Free energy of a spin-3/2 Heisenberg cluster on a 2×3 grid with both diagonals

Quantum spins a, b, c, d, e, f of size 3/2 have H = ΣJ S·S′ = a·b + a·e + b·c + b·d + b·f + c·e + d·e + e·f + 3 (a·d + b·e + c·f). With ħ and Boltzmann's constant 1, bound F = −T ln Z at T = 10.

Bounds are rounded outwards (lower ones down, upper ones up), and the gaps between them come from the printed numbers.

There are 4⁶ = 4096 states. With X = S(S + 1) = 15/4, the means mₙ of Hⁿ over them are m₁ = 0, m₂ = ΣJ²XX′/3 = (8×(15/4)² + 3×9×(15/4)²)/3 = 2625/16 and, with eight triangles, abd, abe, ade, bce, bcf, bde, bef and cef, m₃ = (2/3)ΣΠ(JX) − ΣJ³XX′/6 = (2/3)(8×10125/64) − (20025/16)/6 = 20325/32. Exact integer traces give the next ones as 19696305/256, 213269175/256.

Adding angular momenta, b·(a + c + d + f) ≥ −21/2, 3 a·d ≥ −45/4, e·(a + c + d + f) ≥ −21/2, 3 b·e ≥ −45/4 and 3 c·f ≥ −45/4, so H ≥ −219/4. Parallel spins give the ceiling 153/4.

Z/4096 is the mean over the spectrum of φ(x) = exp(−(1/10)x), whose derivatives alternate in sign. A Gauss, Radau or Lobatto rule replaces the spectrum by a few weighted nodes with the same first K moments. It fixes none, one or both of those two ends as nodes, and the others are the roots of an orthogonal polynomial. By Hermite's remainder it overestimates Z if it has a node at −219/4, and otherwise underestimates it.
K = 2: Radau gives 0.05189 φ(−219/4) + 0.9481 φ(875/292) ≈ 12.384 + 0.703, so F ≥ −108.894.
   Radau gives 0.89917 φ(−875/204) + (875/8678) φ(153/4) ≈ 1.38077 + 0.00220, so F ≤ −86.419.
K = 3: Lobatto gives 0.0198408 φ(−219/4) + 0.9105 φ(−1.732) + 0.06962 φ(153/4) ≈ 4.7350 + 1.0827 + 0.0015, so F ≥ −100.790.
   Gauss, from the roots of 560x² − 2168x − 91875, gives 0.574714 φ(−11.0184) + 0.4253 φ(14.89) ≈ 1.72972 + 0.09595, so F ≤ −89.197.
K = 4: Radau, from the roots of x² − 9.0833x − 148.44, gives 0.004667 φ(−219/4) + 0.6617 φ(−8.461) + 0.33367 φ(17.544) ≈ 1.1138 + 1.5421 + 0.0577, so F ≥ −93.161.
   Radau, from the roots of x² + 5.7635x − 122.74, gives 0.40846 φ(−14.329) + 0.5651 φ(8.566) + 0.02648 φ(153/4) ≈ 1.7118 + 0.2399 + 0.0006, so F ≤ −89.867.
K = 5: Lobatto, from the roots of x² + 1.3135x − 130.44, gives 0.0016747 φ(−219/4) + 0.49162 φ(−12.097) + 0.48578 φ(10.783) + 0.020927 φ(153/4) ≈ 0.400 + 1.648 + 0.165 + 0.0005, so F ≥ −91.124.
   Gauss, from the roots of x³ − 9.06193x² − 433.877x + 851.567, gives 0.249446 φ(−17.8754) + 0.61953 φ(1.9029) + 0.1310 φ(25.03) ≈ 1.4904 + 0.5122 + 0.0107, so F ≤ −90.175.
K = 6: Radau, from the roots of x³ − 15.440x² − 375.95x + 1798.3, gives 0.000529772 φ(−219/4) + 0.32375 φ(−15.729) + 0.576417 φ(4.2465) + 0.0993064 φ(26.923) ≈ 0.126 + 1.561 + 0.377 + 0.007, so F ≥ −90.458.
   Radau, from the roots of x³ + 5.83890x² − 347.996x − 977.304, gives 0.15744 φ(−20.493) + 0.58033 φ(−2.7415) + 0.2500 φ(17.40) + 0.01226 φ(153/4) ≈ 1.2221 + 0.7634 + 0.0439 + 0.0003, so F ≤ −90.256.

Twenty traces took 18 s. Gaps are relative to −T ln 4096 − F, which is 7.11 at the last row's midpoint, and K = 11 is skipped.
K | F ≥ | F ≤ | gap
6 | −90.458 | −90.256 | 2.8%
7 | −90.318 | −90.277 | 0.58%
8 | −90.2904 | −90.2827 | 0.11%
9 | −90.2848 | −90.2836 | 0.017%
10 | −90.28402 | −90.28381 | 0.0030%
12 | −90.2838516 | −90.2838477 | 5.5×10⁻⁵%
For the lower bound at K = 6, the bond-by-bond floor −255/4 gives −90.545, and the floor −33.76 from a certified diagonalization gives −90.334.

The susceptibility has χT = tr M²e^(−H/T)/Z, with M = ΣSᶻ. The same rules bound that trace, on the spectrum weighted by M², and it is divided by the opposite bound on Z. The mean of M² over all states is ΣX/3 = 15/2, that of M²H is (2/9)ΣJXX′ = 425/8, and higher powers of H give 53625/32, 4233215/128, 551463675/512, 61321365485/2048. With K = 12:
T | F ≥ | F ≤ | χT ≥ | χT ≤
40 | −334.694 | −334.693 | 6.304 | 6.305
20 | −170.182 | −170.181 | 5.343 | 5.344
10 | −90.284 | −90.283 | 3.940 | 3.941
5 | −53.847 | −53.840 | 2.341 | 2.348
5/2 | −41.92 | −39.30 | 0.38 | 5.51